Delsarte–Yudin and Cohn–Woo three-point bounds for 16 axes on ℝP³ with the Gaussian core exp(−5r²)

N = 16 undirected axes in ℝ⁴ act as classical particles. Two at an angle θ have the distance r = sin θ. (As unit quaternions they are orientations of a rigid body, and θ is half the rotation angle.) The energy E sums exp(−5r²) over all 120 pairs, and E₀ is its minimum.

Bounds are rounded outwards (lower ones down, upper ones up). The percentages that pairs and triples leave or close come from the printed bounds, and shares of the slack are rounded so that they add up.

With t = cos²θ, a pair has f(t) = exp(5t − 5). The zonal polynomials of ℝP³ are P₁ = (4t − 1)/3, P₂ = (16t² − 12t + 1)/5, P₃ = (64t³ − 80t² + 24t − 1)/7, P₄ = (256t⁴ − 448t³ + 240t² − 40t + 1)/9, … By the addition theorem, each structure factor S_k = 1 + (1/8) Σ_pairs P_k(t) is a sum of squares. For h = Σ c_k P_k,
E = 128 c₀ − 8 h(1) + Σ_pairs (f − h) + 8 Σ_(k≥1) c_k S_k,
so E₀ ≥ 128 c₀ − 8 h(1) if h ≤ f and c₁, c₂, … ≥ 0.

Where should h touch f? The uniform moments are ⟨t^j⟩ = 1/4, 1/8, 5/64, … If S₁ to S_m vanished, a particle's 15 partners would have Σ t^j = 16⟨t^j⟩ − 1 = 3, 1, 1/4, … up to j = m. Rule m, the Gauss or Radau quadrature for these sums, puts w partners at each root t of a polynomial. As f's derivatives are nonnegative, its Hermite interpolant there is an h ≤ f. Each has c_k ≥ 0, and proves E₀ ≥ 8 Σ w f. The last column is the rule's own 1 + Σ w P_(m+1)(t), which no real configuration can make negative. All entries are calculated from the unrounded t and w.
m | polynomial | t (w) | f(t) | lower bound | S_(m+1)
1 | 5t − 1 | 1/5 (15) | 0.01832 | 2.197 | −1.3
2 | t(3t − 1) | 0 (6), 1/3 (9) | 0.006738, 0.03567 | 2.891 | 0.76
At m = 3, 24t² − 3t − 1 has a root outside (0, 1). Rule 2 has S₄ = 2.6, S₅ = −0.43, S₆ = 1.3, S₇ = 1.3, S₈ = 1.0. Imposing S_k ≥ 0 up to k = 14 gives 2.9157.

For an explicit h of degree 2, round the nodes to 0, 0.3, 0.3 (doubled where h is tangent). Calculated unrounded and shown to 5 decimals, f's divided differences are
order 0: 0.00674, 0.0302, 0.0302
order 1: 0.0782, 0.15099
order 2: 0.24263
h = 0.00674 + 0.0782t + 0.24263t(t − 0.3)
= 0.00674 + 0.00541t + 0.24263t²
= 0.03842 + 0.14054 P₁ + 0.07582 P₂.
Here f − h = t(t − 0.3)² f⁽³⁾(ξ)/6 ≥ 0, h(1) = 0.25478 and E₀ ≥ 2.87.

Could real particles follow rule 2? Call its shells A, B. The polynomials ℓ_a = Σ ℓ_ak P_k that are 1 on shell a and 0 on the others are 0.25 − 2.25 P₁, 0.75 + 2.25 P₁. Sums of their products would be uniform averages, so a pair in shell c, at t, would carry 16 Σ ℓ_ak ℓ_bk P_k(t)/n_k − ℓ_a(1)δ_bc − ℓ_b(1)δ_ac triangles with the other sides a and b, where n_k = 1, 9 counts harmonics. The table uses the unrounded t and ℓ.
ab on c | Gram determinant (best signs) | count
AA on A | 1 | 2
AB on A | 0.667 | 3
BB on A | 0.333 | 6
AA on B | 0.667 | 2
AB on B | 0.333 | 4
BB on B | 0.385 | 4
The counts show no obstruction.

For three distinct particles x, y, z let u = x·y, v = x·z, p = y·z − uv and q = (1 − u²)(1 − v²). The zonal polynomials of the azimuths about x become Q₀ = 1, Q₁ = p, Q₂ = (3p² − q)/2, Q₃ = (5p³ − 3pq)/2, Q₄ = (35p⁴ − 30p²q + 3q²)/8, Q₅ = (63p⁵ − 70p³q + 15pq²)/8, … Averaged over triples, for i, j of the parity of k, M_k[i, j] = 14⟨u^i v^j Q_k⟩ + ⟨u^(i+j) (1 − u²)^k⟩ is positive semidefinite, by the same addition theorem, and the Gram determinant requires q ≥ p². A semidefinite program adds this up to total degree D, and interval arithmetic verifies its bound.
D | moments | nearest shells t (w) with w > 0.06, uncertified | lower bound | seconds
8 | 14 | 0.01 (6.5), 0.34 (8.5) | no gain | 0.3
12 | 33 | 0 (4.6), 0.06 (2), 0.34 (8.2), 0.46 (0.1) | 2.9281 | 0.3
16 | 63 | 0 (4), 0.06 (2.9), 0.25 (0.4), 0.36 (7.7) | 2.9497 | 1.1
20 | 107 | 0.002 (4.7), 0.09 (2.5), 0.35 (7.8) | 2.9517 | 4.0
24 | 168 | 0.0006 (3.8), 0.03 (1.6), 0.1 (1.8), 0.36 (7.8) | 2.9522 | 34

The best of 1000 numerical descents has, numerically, 6 kinds of site (4 + 4 + 4 + 2 + 1 + 1), with t from 0 to 0.435. Its verified energy gives 2.9522 ≤ E₀ ≤ 3.0151. Pairs alone leave 3.3% of the upper bound. Triples close 0% of that at D = 8, 12.5% at D = 12, 34.2% at D = 16, 36.2% at D = 20 and 36.7% at D = 24, leaving 2.1%.

At D = 16 the gain over pairs (uncertified) falls to 95% without q ≥ p², 20% without M₁, 13% without M₂, 10% without M₃, 79% without M₄ and 58% without M₅. It stays above 95% without M₀. These tests don't cover the other constraints. At D = 24, S₁ to S₆ are 0.00045, 0.014, 0.88, 2.1, 0.22, 0.80 in the relaxed optimum and 0.0027, 0.054, 0.88, 2.0, 0.37, 0.80 in the trial. On the trial, the certificate's slack comes from M₂ (50%), M₅ (18%), M₃ (8%), M₄ (8%), penalized triangles (6%) and smaller terms (10%).